Ground-state bootstrap of a circuit of five Josephson junctions on four islands

Superconducting islands 1, 2, 3 and 4 and the ground, 0, are joined by the junctions 1–4, 2–0, 2–4, 3–0 and 3–4 (flux phase π). A junction of the default area, 1, has capacitance C and Josephson energy 3, in units of e²/2C. A further capacitance C joins each of 1–2, 2–3 and 3–4. H = 4nᵀc⁻¹n + V, where c is the capacitance matrix in units of C, nⱼ = −i ∂/∂φⱼ counts Cooper pairs, with no cut-off, and
  V = −3 cos φ₂ − 3 cos φ₃ − 3 cos(φ₁ − φ₄) − 3 cos(φ₂ − φ₄) + 3 cos(φ₃ − φ₄).
Bound the ground energy E₀ on both sides.

Bounds, including derived ones, are rounded outwards (lower ones down, upper ones up). Gaps and growth factors come from the printed numbers.

Here c = [2, −1, 0, −1; −1, 4, −1, −1; 0, −1, 4, −2; −1, −1, −2, 4], so the charging energy is (144n₁² + 144n₁n₂ + 120n₁n₃ + 168n₁n₄ + 80n₂² + 104n₂n₃ + 128n₂n₄ + 80n₃² + 136n₃n₄ + 104n₄²)/33. The ground state is invariant under (φ₁, φ₂, φ₃, φ₄) → (−φ₁, −φ₂, −φ₃, −φ₄). For an angle θ, write i[H, θ] = 2κm with [θ, m] = i, and V′ = i[m, V]. The stationarity of m sin tθ is the recursion 2κt⟨m cos tθ m⟩ = ⟨V′ sin tθ⟩ − ½κt³⟨cos tθ⟩. For instance, at t = 1:
  θ = φ₁ − φ₄: κ = 80/33, m = 0.75n₁ + 0.1n₂ − 0.1n₃ − 0.25n₄, V′ = 0.3 sin φ₂ − 0.3 sin φ₃ + 3 sin(φ₁ − φ₄) + 1.05 sin(φ₂ − φ₄) − 0.45 sin(φ₃ − φ₄)
    ⟨m cos θ m⟩ = (1980 − 1600⟨cos(φ₁ − φ₄)⟩ − 297⟨cos(φ₁ − φ₃)⟩ + 693⟨cos(φ₁ − φ₂)⟩ − 198⟨cos(φ₁ + φ₂ − φ₄)⟩ + 198⟨cos(φ₁ + φ₃ − φ₄)⟩ − 198⟨cos(φ₁ − φ₃ − φ₄)⟩ + 198⟨cos(φ₁ − φ₂ − φ₄)⟩ − 1980⟨cos(2φ₁ − 2φ₄)⟩ − 693⟨cos(φ₁ + φ₂ − 2φ₄)⟩ + 297⟨cos(φ₁ + φ₃ − 2φ₄)⟩)/6400
  θ = φ₂: κ = 80/33, m = 0.9n₁ + n₂ + 0.65n₃ + 0.8n₄, V′ = 3 sin φ₂ + 1.95 sin φ₃ + 0.3 sin(φ₁ − φ₄) + 0.6 sin(φ₂ − φ₄) + 0.45 sin(φ₃ − φ₄)
    ⟨m cos θ m⟩ = (1980 − 1600⟨cos φ₂⟩ + 396⟨cos φ₄⟩ − 1980⟨cos 2φ₂⟩ − 1287⟨cos(φ₂ + φ₃)⟩ + 1287⟨cos(φ₂ − φ₃)⟩ − 198⟨cos(φ₁ + φ₂ − φ₄)⟩ + 198⟨cos(φ₁ − φ₂ − φ₄)⟩ − 396⟨cos(2φ₂ − φ₄)⟩ − 297⟨cos(φ₂ + φ₃ − φ₄)⟩ + 297⟨cos(φ₂ − φ₃ + φ₄)⟩)/6400

For a real periodic F, H is the local energy ε = (H exp F)/exp F plus a positive form in the operators ∂ⱼ − ∂ⱼF. Take
  F = 0.6 cos φ₂ + 0.6 cos φ₃ + 0.5 cos(φ₁ − φ₄) + 0.7 cos(φ₂ − φ₄) − 0.7 cos(φ₃ − φ₄)
  ∂₁F = −0.5 sin(φ₁ − φ₄)
  ∂₂F = −0.6 sin φ₂ − 0.7 sin(φ₂ − φ₄)
  ∂₃F = −0.6 sin φ₃ + 0.7 sin(φ₃ − φ₄)
  ∂₄F = 0.5 sin(φ₁ − φ₄) + 0.7 sin(φ₂ − φ₄) − 0.7 sin(φ₃ − φ₄)
  ε = (−1607 − 1275 cos φ₂ − 1275 cos φ₃ − 42 cos φ₄ − 1475 cos(φ₁ − φ₄) + 105 cos(φ₁ − φ₃) − 245 cos(φ₁ − φ₂) + 360 cos 2φ₂ + 468 cos(φ₂ + φ₃) − 1495 cos(φ₂ − φ₄) − 174 cos(φ₂ − φ₃) + 360 cos 2φ₃ + 1635 cos(φ₃ − φ₄) + 60 cos(φ₁ + φ₂ − φ₄) − 60 cos(φ₁ + φ₃ − φ₄) + 60 cos(φ₁ − φ₃ − φ₄) − 60 cos(φ₁ − φ₂ − φ₄) + 168 cos(2φ₂ − φ₄) − 42 cos(φ₂ + φ₃ − φ₄) − 126 cos(φ₂ − φ₃ + φ₄) + 168 cos(φ₂ − φ₃ − φ₄) − 126 cos(2φ₃ − φ₄) + 250 cos(2φ₁ − 2φ₄) + 245 cos(φ₁ + φ₂ − 2φ₄) − 105 cos(φ₁ + φ₃ − 2φ₄) + 343 cos(2φ₂ − 2φ₄) − 294 cos(φ₂ + φ₃ − 2φ₄) + 294 cos(2φ₃ − 2φ₄))/825
A sum of squares proves ε ≥ −7.1, so E₀ ≥ −7.1.

At level L, an operator O combines products of up to L of V's exponentials, and of up to L − 1 with one nⱼ. Every state has ⟨O†O⟩ ≥ 0, and the ground state is stationary and has ⟨O†[H, O]⟩ ≥ 0 too. The least and greatest ⟨H⟩ that they allow bound E₀, by exactly checked semidefinite duals. The gap is from the lower bound to the best trial energy, relative to the energy gained from V, −E₀ ≈ 5.59.

L | operators | lower, from ⟨O†O⟩ alone | lower | upper | gap | seconds
1 | 15 | −6.69 | −6.33 | none | 0.13 | 0.1
2 | 99 | −5.70 | −5.619 | −3.78 | 0.0054 | 110

Trial states give E₀ ≤ −2.89 (a product state) and E₀ ≤ −5.589 (all |nⱼ| ≤ 6). With constraints left out at level 2:

restriction | lower | distance from the best trial energy grows by
no exponential multiplies an nⱼ | −5.76 | ×5.7
no new operator uses φ₂ | −5.70 | ×3.7
no new operator uses φ₂ − φ₄ | −5.71 | ×4.0

The constraints bound other means too. The last two columns are uncertified.

mean of | certified at level 2, with ⟨H⟩ ≤ the trial energy | an optimum of ⟨O†O⟩ ≥ 0 at level 1 | product state
cos(φ₁ − φ₄) | [0.636, 0.699] | 0.69 | 0.23
cos φ₂ | [0.32, 0.48] | 0.50 | 0.59

With a flux phase of 0 on junction 3–4 instead, level 2 and a trial state put E₀ in [−7.862, −7.843], lower by at least 2.22. The harmonic approximation min V + ½Σω, with min V ≈ −11.485 and ω ≈ 2.50, 2.75, 4.12, 4.21, gives −4.695, which is provably too high.